Local energies for the transverse-field Ising model on a strip of three triangles

The bonds ⟨ij⟩ are 1–2, 1–3, 2–3, 2–4, 3–4, 3–5, 4–5. With Pauli matrices, H = Σ J ZᵢZⱼ − Σ h Xᵢ. Enclose the lowest eigenvalue E₀ for
  (a) J = 1 on 2–4 and −1 elsewhere; h = 2 on site 3 and 1 elsewhere
  (b) J = −1; h = 3

Bounds are rounded outwards (lower ones down, upper ones up). Percentages come from the rounded numbers as printed.

(a) No off-diagonal element is positive, so by Perron–Frobenius some ground state is nonnegative and has every symmetry. Up to the site permutation (1 5)(2 4), and flipping all spins, the amplitudes (with their weights) are ψ₁ on ↑↑↑↑↑ (2), ψ₂ on ↓↑↑↑↑ (4), ψ₃ on ↑↓↑↑↑ (4), ψ₄ on ↑↑↓↑↑ (2), ψ₅ on ↓↓↑↑↑ (4), ψ₆ on ↓↑↓↑↑ (4), ψ₇ on ↓↑↑↓↑ (4), ψ₈ on ↓↑↑↑↓ (2), ψ₉ on ↑↓↓↑↑ (4), ψ₁₀ on ↑↓↑↓↑ (2). The weight w counts the configurations that share an amplitude. H is symmetric for the squared norm Σ wψ², and ⟨H⟩ = Σ wψ(Hψ)/Σ wψ². On the amplitudes, H acts as
  (Hψ)₁ = −5ψ₁ − 2ψ₂ − 2ψ₃ − 2ψ₄
  (Hψ)₂ = −ψ₁ − ψ₂ − ψ₅ − 2ψ₆ − ψ₇ − ψ₈
  (Hψ)₃ = −ψ₁ − 3ψ₃ − ψ₅ − ψ₇ − 2ψ₉ − ψ₁₀
  (Hψ)₄ = −2ψ₁ + 3ψ₄ − 2ψ₆ − 2ψ₉
  (Hψ)₅ = −ψ₂ − ψ₃ − 5ψ₅ − ψ₆ − ψ₉
  (Hψ)₆ = −2ψ₂ − ψ₄ − ψ₅ + 3ψ₆ − ψ₇ − ψ₁₀
  (Hψ)₇ = −ψ₂ − ψ₃ − ψ₆ − ψ₇ − ψ₉
  (Hψ)₈ = −2ψ₂ + 3ψ₈ − 2ψ₉ − 2ψ₁₀
  (Hψ)₉ = −2ψ₃ − ψ₄ − ψ₅ − ψ₇ − ψ₈ + ψ₉
  (Hψ)₁₀ = −2ψ₃ − 2ψ₆ − 2ψ₈ + 3ψ₁₀
The row sums are −11, −7, −9, −3, −9, −3, −5, −3, −5, −3, so E₀ ≥ −11 (Gershgorin).

For any positive ψ, the lowest level is a weighted average of the entry-by-entry ratios Hψ/ψ, as the overlap of ψ with that nonnegative ground state shows. So the least ratio is a lower bound (Barta), while ⟨H⟩ is an upper bound. ψ = (6, 3, 4, 2, 4, 2, 2, 2, 2, 2) gives Hψ = (−48, −21, −30, −14, −31, −10, −13, −8, −16, −10), with ratios −8, −7, −7.5, −7, −7.75, −5, −6.5, −4, −8, −5. The least gives E₀ ≥ −8, and ⟨H⟩ = (−576 − 252 − 480 − 56 − 496 − 80 − 104 − 32 − 128 − 40)/(72 + 36 + 64 + 8 + 64 + 16 + 16 + 8 + 16 + 8) = −51/7 ≤ −7.2857.

ψ = (17, 7, 10, 5, 10, 4, 4, 4, 5, 4) gives Hψ = (−129, −50, −75, −37, −76, −25, −30, −20, −38, −24), with ratios of about −7.59, −7.14, −7.5, −7.4, −7.6, −6.25, −7.5, −5, −7.6, −6. The least gives E₀ ≥ −38/5 = −7.6, and ⟨H⟩ = (−4386 − 1400 − 3000 − 370 − 3040 − 400 − 480 − 160 − 760 − 192)/(578 + 196 + 400 + 50 + 400 + 64 + 64 + 32 + 100 + 32) = −3547/479 ≤ −7.4050.

Hence −7.6 ≤ E₀ ≤ −7.4050, a gap of 8.1% of the trial energy's depth below the best unsymmetrized configuration (at −5). Numerically (uncertified) E₀ ≈ −7.4342, so the lower bound has 85% of the slack.

(b) Now
  (Hψ)₁ = −7ψ₁ − 6ψ₂ − 6ψ₃ − 3ψ₄
  (Hψ)₂ = −3ψ₁ − 3ψ₂ − 3ψ₅ − 3ψ₆ − 3ψ₇ − 3ψ₈
  (Hψ)₃ = −3ψ₁ − ψ₃ − 3ψ₅ − 3ψ₇ − 3ψ₉ − 3ψ₁₀
  (Hψ)₄ = −3ψ₁ + ψ₄ − 6ψ₆ − 6ψ₉
  (Hψ)₅ = −3ψ₂ − 3ψ₃ − 4ψ₅ − 3ψ₆ − 3ψ₉
  (Hψ)₆ = −3ψ₂ − 3ψ₄ − 3ψ₅ + ψ₆ − 3ψ₇ − 3ψ₁₀
  (Hψ)₇ = −3ψ₂ − 3ψ₃ − 3ψ₆ − 3ψ₉
  (Hψ)₈ = −6ψ₂ + ψ₈ − 6ψ₉ − 3ψ₁₀
  (Hψ)₉ = −3ψ₃ − 3ψ₄ − 3ψ₅ − 3ψ₇ − 3ψ₈ + 3ψ₉
  (Hψ)₁₀ = −6ψ₃ − 6ψ₆ − 3ψ₈ + ψ₁₀
The row sums are −22, −18, −16, −14, −16, −14, −12, −14, −12, −14, so E₀ ≥ −22.

ψ = (6, 4, 4, 3, 4, 3, 3, 3, 3, 3) gives Hψ = (−99, −69, −61, −51, −58, −48, −42, −48, −42, −48), with ratios −16.5, −17.25, −15.25, −17, −14.5, −16, −14, −16, −14, −16. The least gives E₀ ≥ −69/4 = −17.25, and ⟨H⟩ = (−1188 − 1104 − 976 − 306 − 928 − 576 − 504 − 288 − 504 − 288)/(72 + 64 + 64 + 18 + 64 + 36 + 36 + 18 + 36 + 18) = −3331/213 ≤ −15.6384.

ψ = (20, 13, 12, 10, 11, 9, 8, 9, 8, 9) gives Hψ = (−320, −210, −180, −152, −170, −144, −126, −144, −126, −144), with ratios of about −16, −16.15, −15, −15.2, −15.45, −16, −15.75, −16, −15.75, −16. The least gives E₀ ≥ −210/13 ≥ −16.1539, and ⟨H⟩ = (−12800 − 10920 − 8640 − 3040 − 7480 − 5184 − 4032 − 2592 − 4032 − 2592)/(800 + 676 + 576 + 200 + 484 + 324 + 256 + 162 + 256 + 162) = −7664/487 ≤ −15.7371.

Hence −16.1539 ≤ E₀ ≤ −15.7371, a gap of 4.8% of the trial energy's depth below the best unsymmetrized configuration (at −7). Numerically E₀ ≈ −15.7492, so the lower bound has 97% of the slack.